The Hartree–Fock weight in 1,4-diazabicyclo[2.2.2]octane, from energy moments

1,4-Diazabicyclo[2.2.2]octane, C₆H₁₂N₂, has the SMILES C1CN2CCN1CC2, whose order numbers its heavy atoms. The conformer taken has these (x, y, z) in Å and their images under x → −x and y → −y: C1 (1.20, −0.78, 0.69), N3 (0, 1.29, 0), C7 (0, −0.78, −1.38), H on C1 (1.20, −1.19, 1.71), H on C1 (2.08, −1.19, 0.18), H on C7 (−0.88, −1.19, −1.89). Ĥ is the Coulomb Hamiltonian of 10 electrons (52 more are frozen) in 9 orbitals: 4a₂² 8b₂² 5a₂² 9b₂² 11a₁² of Hartree–Fock (RHF) in 6-31G, and the span of their 4 most occupied MP2 natural virtuals. Its rounded integrals define a finite-basis problem, not the continuum one. Energies are in mEh, with totals counted from E(RHF) = −342.885 Eh. The Fock levels are 4a₂ −466 (53% on H), 8b₂ −449, 5a₂ −449, 9b₂ −416, 11a₁ −309, 7b₁ 605, 12a₁ 607, 10b₂ 823 and 13a₁ 927. Percentages are uncertified weights of orbitals on atoms (all H together) and, below, of vectors in excitations i → a of the RHF determinant (only the largest are listed).

ψ is the lowest of 1374 ¹A₁ states (in C₂v), with energy E₀. Bound w = |⟨Φ|ψ⟩|², for the RHF determinant Φ, from its Lanczos coefficients a_k (diagonal) and b_k, which encode its energy moments, and a sharp floor under the second level. Bounds are rounded outwards. Widths are taken from the printed bounds; other table entries, intermediate steps and diagnostics use unrounded values.

As exceptions, (V/D)², the share of the variance and the share of the slack come from the printed numbers.

The second ¹A₁ level (98% 11a₁ → 12a₁), rounded down, is β = 581. A verified Cholesky factorization of Ĥ − β plus a rank-one term proves that only ψ lies below it (this step needs the whole matrix, and is not timed below). So w is Φ's whole weight below 581. These are the heaviest excitations in ψ, each with the norm V and mean energy D of its part of ĤΦ, and the first-order weight (V/D)² (all uncertified):
excitation | coupling V | energy D | (V/D)² | weight in ψ
9b₂ 11a₁ → 10b₂ 13a₁ | 113 | 2193 | 0.0027 | 0.0038
9b₂² → 10b₂² | 64 | 1914 | 0.0011 | 0.0012
9b₂² → 13a₁² | 69 | 2099 | 0.0011 | 0.0011
5a₂ 9b₂ → 7b₁ 13a₁ | 68 | 1928 | 0.0012 | 0.00098
8b₂ 9b₂ → 12a₁ 13a₁ | 67 | 1930 | 0.0012 | 0.00097

Their V² make up 63% of the variance, b₁² = 220.44². With a₁ = 0, Cantelli's inequality gives w ≥ 581²/(581² + 220.44²) ≈ 0.874. Next, a₂ = 1941.68, so the Ritz values are 970.84 ∓ √(970.84² + 220.44²) = −24.71 and 1966.39. As E₀ is below the first, averaging (Ĥ − 1966.39)² in Φ gives w ≤ (220.44² + 1966.39²)/1991.10² ≈ 0.9876 (Gauss). For the other side, the pivots of the Lanczos matrix minus β start from d₁ = −581, with d₂ = 1941.68 − 581 + 220.44²/581 = 1444.3. Closing the chain with a* = β + b₂²/d₂ = 581 + 342.95²/1444.3 = 662.4 makes β an eigenvalue, with the levels −27, 581 and 2050.1 (Gauss–Radau) and the lowest eigenvector (1, −0.1226, 0.0610). No spectrum with these moments has less weight below β (Chebyshev–Markov–Stieltjes), so w ≥ 1/(1 + 0.1226² + 0.0610²) ≈ 0.9815.

Repeating this for 5 steps (4 ms to find a_k and b_k), the lowest levels also enclose E₀ (Lehmann, Ritz). The last column uses the uncertified w = 0.98692:
k | a_k | b_k | d_k | a* | E₀ ≥ | E₀ ≤ | w ≥ | w ≤ | width/(1 − w)
1 | 0 | 220 | −581 | 497 | −83.7 | 0 | 0.874 | 1 | 9.6
2 | 1942 | 343 | 1444 | 662 | −27.1 | −24.7 | 0.9815 | 0.9876 | 0.47
3 | 3374 | 890 | 2712 | 873 | −25.31 | −25.14 | 0.98652 | 0.98703 | 0.039
4 | 2769 | 1165 | 1896 | 1296 | −25.216 | −25.188 | 0.98683 | 0.98695 | 0.0092
5 | 4359 | 1377 | 3063 | 1200 | −25.1980 | −25.1942 | 0.986909 | 0.986927 | 0.0014

At k = 3, 78% of the slack is in the lower bound, whose spectrum puts 0.00078 at 581. The true second level has 4.7×10⁻⁹, and the heaviest excited levels have 0.0023 at 1816 (14% 9b₂ 11a₁ → 10b₂ 13a₁), 0.0032 at 1902 (17% 5a₂ 9b₂ → 7b₁ 13a₁) and 0.0026 at 2097 (24% 9b₂ 11a₁ → 10b₂ 13a₁), uncertified. Lowering β to 278 or 96 would leave w ≥ 0.9854 or 0.9793. Knowing E₀ = −25.20 would give Eckart's w ≥ 581/606.20 ≈ 0.958, and Gordon's w ≤ 1/(1 + (25.20/220.44)²) ≈ 0.988, and then [0.98632, 0.98695] at k = 2, [0.986870, 0.986924] at k = 3 and [0.9869132, 0.9869218] at k = 4.